Bounds on the magnetization curve of the spin-1/2 Heisenberg antiferromagnet on the stacked anisotropic triangular lattice, J = (1, 1/2, 1/3)

Spins 1/2 sit on the infinite stacked anisotropic triangular lattice (identical layers directly above each other). Its 3D cell has one site (A), and A(0,1,0) is A shifted by (0,1,0) cells. Each cell's four bonds form three symmetry classes:
class 1, J₁ = 1: A–A(0,1,0), A–A(1,−1,0) (in a layer, making sheets)
class 2, J₂ = 1/2: A–A(1,0,0) (in a layer, making chains)
class 3, J₃ = 1/3: A–A(0,0,1) (between layers, making chains)
H = Σ J Sᵢ·Sⱼ − h Σ Sᶻᵢ counts each bond once, with ħ = 1. Bound the ground-state energy per site e at every h ≥ 0, and the field h* at which all spins become polarized.

Decimal bounds and ranges are rounded outwards (lower ends down, upper ends up). Gaps and the trial energy's size come from the rounded bounds.

Let c₁, c₂, c₃ be the mean of ⟨S·S⟩ over each class, and m that of ⟨Sᶻ⟩. Then e = 2c₁ + (1/2)c₂ + (1/3)c₃ − hm. A piece with total spin T has Tᶻ ≤ T, so any rising line under its levels, plotted against T, is an operator inequality in Tᶻ. Averaged over the piece's symmetry copies, it holds for these means in any state. S₁, S₂, … are a piece's spins as listed, and a sum of spins shares its letter with its quantum number.

The bond A–A(0,1,0) has levels −3/4, 1/4 at T = 0, 1, so c₁ ≥ max[−3/4, 2m − 3/4].
The bond A–A(1,0,0) likewise gives c₂ ≥ max[−3/4, 2m − 3/4].
The bond A–A(0,0,1) likewise gives c₃ ≥ max[−3/4, 2m − 3/4].
(a) On the triangle {A, A(1,0,0), A(0,1,0)}, T = S₁+S₂+S₃ gives S₁·S₂ + S₁·S₃ + S₂·S₃ = (1/2)T(T+1) − 9/8. Its lowest level for each T is −3/4, 3/4 at T = 1/2, 3/2, and Tᶻ averages to 3m. So
  2c₁ + c₂ ≥ max[−3/4, (9/2)m − 3/2].
(b) On the bow tie {A, A(0,1,0), A(−1,1,0), A(0,−1,0), A(1,−1,0)}, K = S₂+S₃, L = S₄+S₅, M = K+L and T = S₁+M give 2S₁·M + S₄·S₅ + S₂·S₃ = T(T+1) − M(M+1) + (1/2)L(L+1) + (1/2)K(K+1) − 9/4. Its lowest level for each T is −5/2, −5/2, 5/2 at T = 1/2, 3/2, 5/2, and Tᶻ averages to 5m. So
  8c₁ + 2c₂ ≥ max[−5/2, 25m − 10].

Minimizing e under these, with c₁ ≤ 1/4, c₂ ≤ 1/4, c₃ ≤ 1/4 and |m| ≤ 1/2, gives a broken line:
h | optimal c₁, c₂, c₃ | optimal m | e ≥
0 to 2/3 | −1/4, −1/4, −3/4 | 0 | −7/8
2/3 to 59/12 | −23/68, 7/68, −23/68 | 7/34 | −301/408 − (7/34)h
above 59/12 | 1/4, 1/4, 1/4 | 1/2 | 17/24 − (1/2)h
As e is concave in h, and its slope is at least −1/2, only the corners need proof, each by a positive combination of the inequalities:
  h = 0: e = (1/3)c₃ + (1/2)(4c₁ + c₂) ≥ −1/4 − 5/8 = −7/8
  h = 2/3: e = (1/3)(c₃ − 2m) + (1/2)(4c₁ + c₂) ≥ −1/4 − 5/8 = −7/8
  h = 59/12: e = (c₁ − 2m) + (1/3)(c₃ − 2m) + (1/4)(4c₁ + 2c₂ − 9m) ≥ −3/4 − 1/4 − 3/4 = −7/4

Trial states give upper bounds. In the cone state the spins have an azimuth advancing by 0°, 180° and 180° per cell along the axes, and one polar angle θ. So e ≤ −(11/24) sin²θ + (17/24) cos²θ − (1/2)h cos θ, which is least at cos θ = (3/14)h, up to 1.
State 1 has all spins up: c₁ = 1/4, c₂ = 1/4, c₃ = 1/4 and m = 1/2, so e ≤ 17/24 − (1/2)h.

The pieces are added one at a time below. Gaps are relative to 0.458, the size of the trial energy at h = 0. The last column is what the inequalities allow once e is at most the trial energy, before that is rounded.
h | e ≥ from bonds | with (a) | with (b) | e ≤ | gap | m over its saturated value
0 | −2.125 | −1.125 | −0.875 | −0.458 (cone) | 91% | ≤ 0.53
1 | −2.125 | −1.167 | −0.944 | −0.511 (cone) | 95% | ≤ 0.64
2 | −2.125 | −1.292 | −1.150 | −0.672 (cone) | 104% | ≤ 0.74
3 | −2.125 | −1.431 | −1.356 | −0.940 (cone) | 91% | 0.05 to 0.85
4 | −2.125 | −1.598 | −1.562 | −1.315 (cone) | 54% | 0.26 to 0.95

Above h = 59/12 the lower bound equals the polarized state's energy, so h* ≤ 59/12. The cone is lower than that state up to h = 14/3. So 4.666 ≤ h* ≤ 4.917.